Casimir inequalities for the spin-(1, 3/2) Heisenberg sawtooth chain

Each cell n ∈ ℤ has spins aₙ and bₙ of lengths 1 and 3/2 (ħ = 1), and

H = Σₙ [4 (aₙ·bₙ + bₙ·aₙ₊₁) + 3 aₙ·aₙ₊₁].

Bound the ground-state energy per cell, e, in exact rationals by adding angular momenta.

Bounds and percentage ranges are rounded outwards (lower ends down, upper ends up), but a fraction's decimal after ≈ is rounded to the nearest. The gap and percentages come from the printed bounds.

Averaged over n, let x = ⟨aₙ·bₙ + bₙ·aₙ₊₁⟩/2 and y = ⟨aₙ·aₙ₊₁⟩, so that e = 8x + 3y. A block here is two groups of spins, with one coupling inside each and one between them. The pairs in a group of total length A add up to [A(A + 1) − Σs(s + 1)]/2, and groups of lengths A ≥ B have a scalar product in [−B(A + 1), AB]. A block's lowest level, averaged over its images under the lattice's symmetries, is a linear inequality on the means, and a linear program combines these.

Single bonds give x ≥ −5/2 and y ≥ −2, so e ≥ −20 − 6 = −26.

Blocks of three spins:
- a₂·(b₁ + b₂) ≥ −1×(3 + 1), so x ≥ −2 (the last optimum had −5/2).
- (a₁ + b₁ + a₂)² ≥ 3/4 (spin ½ or more) puts its three pairs' sum at or above (3/4 − 2×2 − 15/4)/2, so 2x + y ≥ −7/2 (was −7).
Then e = 2x + 3(2x + y) ≥ −4 − 21/2 = −29/2 = −14.5. An optimal point is x = −2, y = 1/2. Such blocks of four, five or six gain nothing in x and y alone.

Bring in the uncoupled p = ⟨bₙ·bₙ₊₁⟩ and q = ⟨aₙ·bₙ₊₁ + bₙ·aₙ₊₂⟩/2, which must cancel in the end:
- With a₁ + b₁ + b₂ of length 0, 1, 2, 3 or 4, 3 a₂·(a₁ + b₁ + b₂) + a₁·b₁ + a₁·b₂ + b₁·b₂ is at least −19/4, −39/4, −43/4, −43/4 or −39/4, so 7x + 3y + p + q ≥ −43/4.
- With a₁ + b₁ of length ½, 3/2 or 5/2, −b₂·(a₁ + b₁) + a₁·b₁ is at least −3/4 − 5/2 = −13/4, −9/4 − 1 = −13/4 or −15/4 + 3/2 = −9/4, so x − p − q ≥ −13/4.
Then e = (7x + 3y + p + q) + (x − p − q) ≥ −43/4 − 13/4 = −14. An optimal point is x = −7/4, y = 0, p = 3/4, q = 3/4.

All two-group blocks of up to six among seven consecutive spins (ordered a₁, b₁, a₂, …), with 9 unknowns, stay at −14. The uncoupled p and q were picked with hindsight, by trying subsets of the means in this program's certificate.

From above, take products of blocks in which two groups at full length are coupled to their least total spin. The projection theorem gives the moments, and a bond between blocks has their product. Periods of 1, 2, 3 and 4 cells were searched.
- Single spins, repeated every cell: point a₁ up and b₁ down. Then x = −3/2 and y = 1, so e ≤ −9.
- Pairs, repeated every cell: couple b₁ with a₁ to total spin ½, pointing up, so that ⟨a₁·b₁⟩ = −5/2, ⟨bᶻ₁⟩ = 5/6 and ⟨aᶻ₁⟩ = −1/3. Then x = (−5/2 − 5/18)/2 = −25/18 and y = 1/9, so e ≤ −97/9 ≈ −10.7778.
- Up to five spins, repeated every three cells: couple a₁ + a₂ (spin 2) with b₁ to total spin ½, pointing up, so that, for example, ⟨a₁·b₁⟩ = −9/4, ⟨aᶻ₁⟩ = 1/2 and ⟨bᶻ₁⟩ = −1/2; couple b₂ + b₃ (spin 3) with a₃ to total spin 2, pointing down, so that, for example, ⟨b₂·a₃⟩ = −2, ⟨bᶻ₂⟩ = −4/3 and ⟨aᶻ₃⟩ = 2/3. Then x = (−2×9/4 − 2×2/3 − 2×2)/6 = −59/36 and y = (1 + 2×1/3)/3 = 5/9, so e ≤ −103/9 ≈ −11.4444.

Numerically, locally translation-invariant density matrices on 7 spins certify e ≥ −13.2742 (3 s for the best cluster tried), and a matrix-product state of bond dimension 32 certifies e ≤ −13.2674 (0.7 s). The gap between the rational bounds −14 and −103/9 is 2.56, about 19% of |e| ≈ 13.2674. By the numerical bounds, the rational lower bound's own error is 28 to 29% of that gap.

The matrix-product state has x = −1.885, y = 0.604, p = 1.650 and q = −0.657 (uncertified). Its excess over −14 is the sum of each inequality's slack times its multiplier:

inequality | slack | multiplier | product
7x + 3y + p + q ≥ −43/4 | 0.360 | 1 | 0.360
x − p − q ≥ −13/4 | 0.372 | 1 | 0.372

These products, from the rounded means, add up to 0.732.

With coupling J on the y bonds, e = 8x + Jy. Keep to coupled pairs. Other blocks then matter too:
- With a₁ + a₂ of length 0, 1 or 2, 2 b₁·(a₁ + a₂) + 5 a₁·a₂ is at least 0 − 10 = −10, −5 − 5 = −10 or −9 + 5 = −4, so 4x + 5y ≥ −10.
- a₂·(a₁ + a₃) ≥ −1×(2 + 1), so y ≥ −3/2.

J | optimal x, y | e ≥
0 to 4 | −2, 1/2 | −16 + (1/2)J
4 to 10 | −5/4, −1 | −10 − J
10 to 16 | −5/8, −3/2 | −5 − (3/2)J